Anticommutation bounds for the Kitaev–Heisenberg model on a singly bridged pair of triangles

With Pauli matrices X, Y, Z on 6 sites, H is the sum of
XᵢXⱼ − YᵢYⱼ − ZᵢZⱼ on i–j = 1–3, 4–6
−XᵢXⱼ + YᵢYⱼ − ZᵢZⱼ on i–j = 2–3, 4–5
−XᵢXⱼ − YᵢYⱼ + ZᵢZⱼ on i–j = 1–2, 3–4, 5–6
Bound its lowest eigenvalue E₀.

Bounds, including those on the stars' eigenvalues, are rounded outwards (lower ones down, upper ones up). Percentages come from the printed bounds.

The 21 terms alone give E₀ ≥ −21×1 = −21. If strings P anticommute in pairs, (Σ cP)² = Σ c². Split H into such groups, and add up their minima:
  X₁X₃ + Y₂Y₃ + Z₁Z₂ ≥ −√3
  −Y₁Y₃ − Z₂Z₃ − X₃X₄ ≥ −√3
  −Z₁Z₃ − X₂X₃ − Y₁Y₂ ≥ −√3
  X₄X₆ − Z₄Z₅ − Y₃Y₄ ≥ −√3
  −Y₄Y₆ − X₄X₅ + Z₅Z₆ ≥ −√3
  −Z₄Z₆ + Y₄Y₅ − X₅X₆ ≥ −√3
  −X₁X₂ ≥ −1
  Z₃Z₄ ≥ −1
  −Y₅Y₆ ≥ −1
So E₀ ≥ −6×√3 − 3×1 ≥ −13.393.

Halving some terms between two groups does better:
  X₁X₃ − Z₂Z₃ − Y₁Y₂ ≥ −√3
  −Y₁Y₃ − X₂X₃ + Z₁Z₂ ≥ −√3
  −Z₁Z₃ + Y₂Y₃ − X₁X₂ ≥ −√3
  0.5X₄X₆ + 0.5Y₄Y₅ + Z₅Z₆ ≥ −√1.5
  0.5X₄X₆ − 0.5Z₄Z₅ − Y₃Y₄ ≥ −√1.5
  −0.5Y₄Y₆ − 0.5X₄X₅ + Z₃Z₄ ≥ −√1.5
  −0.5Y₄Y₆ − 0.5Z₄Z₅ − X₅X₆ ≥ −√1.5
  −0.5Z₄Z₆ − 0.5X₄X₅ − Y₅Y₆ ≥ −√1.5
  −0.5Z₄Z₆ + 0.5Y₄Y₅ − X₃X₄ ≥ −√1.5
So E₀ ≥ −3×√3 − 6×√1.5 ≥ −12.545.

Or split H into stars, each with half of each of one site's bonds. Their lowest eigenvalues are at least −2.001 for {1,2,5,6} and −2.501 for {3,4}, so E₀ ≥ −13.006.

From above, take a stabilizer state with X₁X₂ = Y₁Y₂ = X₃X₄ = Y₃Y₄ = X₅X₆ = Y₅Y₆ = +1. Then Z₁Z₂ = −X₁X₂·Y₁Y₂ = −1, Z₃Z₄ = −X₃X₄·Y₃Y₄ = −1 and Z₅Z₆ = −X₅X₆·Y₅Y₆ = −1. The other 12 terms average 0, as each anticommutes with one of these (X₁X₃ with Y₁Y₂, Y₁Y₃ with X₁X₂, Z₁Z₃ with X₁X₂, X₄X₆ with Y₃Y₄, Y₄Y₆ with X₃X₄, Z₄Z₆ with X₃X₄, X₂X₃ with Y₁Y₂, Y₂Y₃ with X₁X₂, …). So E₀ ≤ −9×1 = −9.

Diagonalization certifies −9.00001 ≤ E₀ ≤ −8.99999. Relative to that upper bound, the groups are 39% off, the stars 45% and the stabilizer state <0.001%. A moment bound minimizes ⟨H⟩ requiring only ⟨O†O⟩ ≥ 0, for O in the span of 1 and:
  the 18 single Paulis (27 moments after symmetry): E₀ ≥ −12.001, 33% off
  the 21 terms, knowing only which anticommute (Lovász): E₀ ≥ −12.370, 37% off
  the terms, with their true products (72 moments): E₀ ≥ −9.00001, <0.001% off
  + all strings on a site or bond (156 moments): E₀ ≥ −9.00001, <0.001% off
  + products of touching terms (219 moments): E₀ ≥ −9.00001, <0.001% off
  + products of any two terms (273 moments, 0.6 s): E₀ ≥ −9.00001, <0.001% off

Uncertified means of each type of term:
term | Lovász | last relaxation | a ground state
XX on 1–3, 4–6 | −0.485 | 0.000 | 0.000
YY on 1–3, 4–6 | 0.485 | 0.000 | 0.000
ZZ on 1–3, 4–6 | 0.485 | 0.000 | 0.000
XX on 2–3, 4–5 | 0.485 | 0.000 | 0.000
YY on 2–3, 4–5 | −0.485 | 0.000 | 0.000
ZZ on 2–3, 4–5 | 0.485 | 0.000 | 0.000
XX on 1–2, 3–4, 5–6 | 0.728 | 1.000 | 1.000
YY on 1–2, 3–4, 5–6 | 0.728 | 1.000 | 1.000
ZZ on 1–2, 3–4, 5–6 | −0.728 | −1.000 | −1.000